The first gap of a non-separable two-dimensional optical lattice, without searching the zone

An atom in the infinite continuum has H = −(∂x² + 2∂y²) + V, of period 2π in each coordinate, with

V = −0.6 C₁ − 0.6 C₂ + 0.4 C₃ + 0.2 C₄ − 0.2 C₅
C₁ = cos x
C₂ = cos y
C₃ = cos x cos y
C₄ = cos 2y
C₅ = cos 2x cos y

All quantities are dimensionless, and Eₙ(k) is the nth Bloch level. Bound Δ = min E₂(k) − max E₁(k).

Bounds are rounded outwards (lower ones down, upper ones up). Percentages and bounds on Δ come from the printed numbers.

First compare with separable potentials. For factors in [−1, 1], a product falls short of 1 by at most the sum of their shortfalls, and is at most the mean of their squares. Both bounds are exact at the origin:

−1 + cos x + cos y ≤ C₃ ≤ 1/2 + (1/4) cos 2x + (1/4) cos 2y
−1 + cos 2x + cos y ≤ C₅ ≤ 1/2 + (1/4) cos 4x + (1/4) cos 2y
V ≥ V₋ = −0.5 − 0.2 cos x − 0.05 cos 4x − 0.2 cos y + 0.15 cos 2y
V ≤ V₊ = 0.4 − 0.6 cos x − 0.1 cos 2x − 0.8 cos y + 0.3 cos 2y

Their bands are sums of one-dimensional bands, whose edges are periodic or antiperiodic levels. Leaving out the constants:

axis | V₋: band 1 starts above | V₋: band 2 starts above | V₊: band 1 ends below
x | −0.020 | 0.344 | −0.103
y | −0.011 | 0.591 | 0.085

So E₁ ≤ 0.4 − 0.103 + 0.085 = 0.382 and, exciting along x, E₂ ≥ −0.5 + 0.344 − 0.011 = −0.167. These bounds overlap, so they don't decide whether there is a gap.

Next put walls at x, y = ±π. Every Bloch state is allowed by free (Neumann) walls, and every state within hard (Dirichlet) walls obeys any Bloch condition. So at all k, E₂ is at least the second free level N₂, and E₁ at most the first hard level D₁. The box's states separate by parity. Term by term V ≥ −(0.6×1 + 0.6×1 + 0.4×1 + 0.2×1 + 0.2×1) = −2, and subdividing the cell proves V ≥ v = −0.901.

The factor cosⁿ(x/2) vanishes on the walls, and has ⟨−∂x²⟩ = n²/(8n − 4) and ⟨cos hx⟩ = n!²/[(n − h)!(n + h)!]. The product with n = 1 and 1 has kinetic energy 1/4 + 1/2, and ⟨C₁⟩ = 1/2, ⟨C₂⟩ = 1/2, ⟨C₃⟩ = 1/4, ⟨C₄⟩ = 0 and ⟨C₅⟩ = 0. So D₁ ≤ 0.250.

N₂ is the least of the second all-even free level and the other parities' lowest ones. To see how one is bounded, take the lowest that is odd only in x.

function | kinetic energy t | mean square
f₁ = sin(x/2) | 0.25 | 1/2
f₂ = sin(3x/2) | 2.25 | 1/2
f₃ = sin(x/2) cos y | 2.25 | 1/4
f₄ = sin(3x/2) cos y | 4.25 | 1/4
f₅ = sin(5x/2) | 6.25 | 1/2
f₆ = sin(5x/2) cos y | 8.25 | 1/4
f₇ = sin(x/2) cos 2y | 8.25 | 1/4
f₈ = sin(3x/2) cos 2y | 10.25 | 1/4
f₉ = sin(5x/2) cos 2y | 14.25 | 1/4
f₁₀ = sin(x/2) cos 3y | 18.25 | 1/4

C₁f₁ = −(1/2) f₁ + (1/2) f₂
C₂f₁ = f₃
C₃f₁ = −(1/2) f₃ + (1/2) f₄
C₄f₁ = f₇
C₅f₁ = −(1/2) f₄ + (1/2) f₆
Vf₁ = 0.3 f₁ − 0.3 f₂ − 0.8 f₃ + 0.3 f₄ − 0.1 f₆ + 0.2 f₇
C₁f₃ = −(1/2) f₃ + (1/2) f₄
C₂f₃ = (1/2) f₁ + (1/2) f₇
C₃f₃ = −(1/4) f₁ + (1/4) f₂ − (1/4) f₇ + (1/4) f₈
C₄f₃ = (1/2) f₃ + (1/2) f₁₀
C₅f₃ = −(1/4) f₂ + (1/4) f₅ − (1/4) f₈ + (1/4) f₉
Vf₃ = −0.4 f₁ + 0.15 f₂ + 0.4 f₃ − 0.3 f₄ − 0.05 f₅ − 0.4 f₇ + 0.15 f₈ − 0.05 f₉ + 0.1 f₁₀

Orthogonal to f₁ and f₃, H ≥ t + v ≥ 2.25 − 0.901 = 1.349. So E = 0.34 is a lower bound if the Schur complement of H − E on f₁ and f₃ is nonnegative. Each other function lowers that by at most the product of its couplings over t + v − E, which leaves 1/2 × [[a, b], [b, c]], with
a = 0.21 − 0.09/1.009 − 0.045/3.009 − 0.025/7.009 ≥ 0.102
c = 1.155 − 0.0225/1.009 − 0.045/3.009 − 0.0025/5.009 − 0.08/7.009 − 0.01125/9.009 − 0.00125/13.009 − 0.005/17.009 ≥ 1.104
|b| = |−0.4 + 0.045/1.009 + 0.045/3.009 + 0.04/7.009| ≤ 0.335
As a > 0 and ac ≥ b², this level is at least 0.34. That is above the −0.167 from V₋.

In large bases of sines and cosines, Ritz's method and a Schur complement, with V ≥ −0.901 on the omitted functions, give:

walls | first function | its energy | lowest level | second level
free | 1 | 0 | [−0.210, −0.209] | [0.957, 0.958]
free | sin(y/2) | 0.8 | [0.524, 0.525] | –
free | sin(x/2) | 0.55 | [0.37308, 0.37309] | –
free | sin(x/2) sin(y/2) | 1.45 | [1.277, 1.278] | –
hard | cos(x/2) cos(y/2) | 0.25 | [0.21803, 0.21804] | –

So N₂ ≥ 0.37308, from the sin(x/2) level, D₁ ≤ 0.21804, and Δ ≥ 0.15504. Conversely, E₂ ≤ 0.37309 at k = (1/2, 0) and E₁ ≥ 0.21803 at (1/2, 1/2), so Δ ≤ 0.15506. Reflected in the walls, a box's states are Bloch states, and here the walls lose nothing within the precision. Smaller bases, with at least one function for each level, fall short of that upper bound on Δ as follows.

kinetic energy up to | free functions | N₂ ≥ | D₁ ≤ | Δ ≥ | relative shortfall | time
1 | 5 | 0.10 | 0.26 | −0.16 | 203% | 9 ms
2.5 | 9 | 0.372 | 0.251 | 0.121 | 22% | 17 ms
5 | 16 | 0.3729 | 0.2199 | 0.1530 | 1.3% | 8 ms
10 | 28 | 0.37303 | 0.21894 | 0.15409 | 0.63% | 9 ms
20 | 51 | 0.37308 | 0.21804 | 0.15504 | 0.013% | 11 ms

Moving one pair of walls to 0 and 2π gives N₂ ≥ −0.125 and D₁ ≤ 0.616 for x; N₂ ≥ 0.111 and D₁ ≤ 0.578 for y. Each of these fails to separate the bands.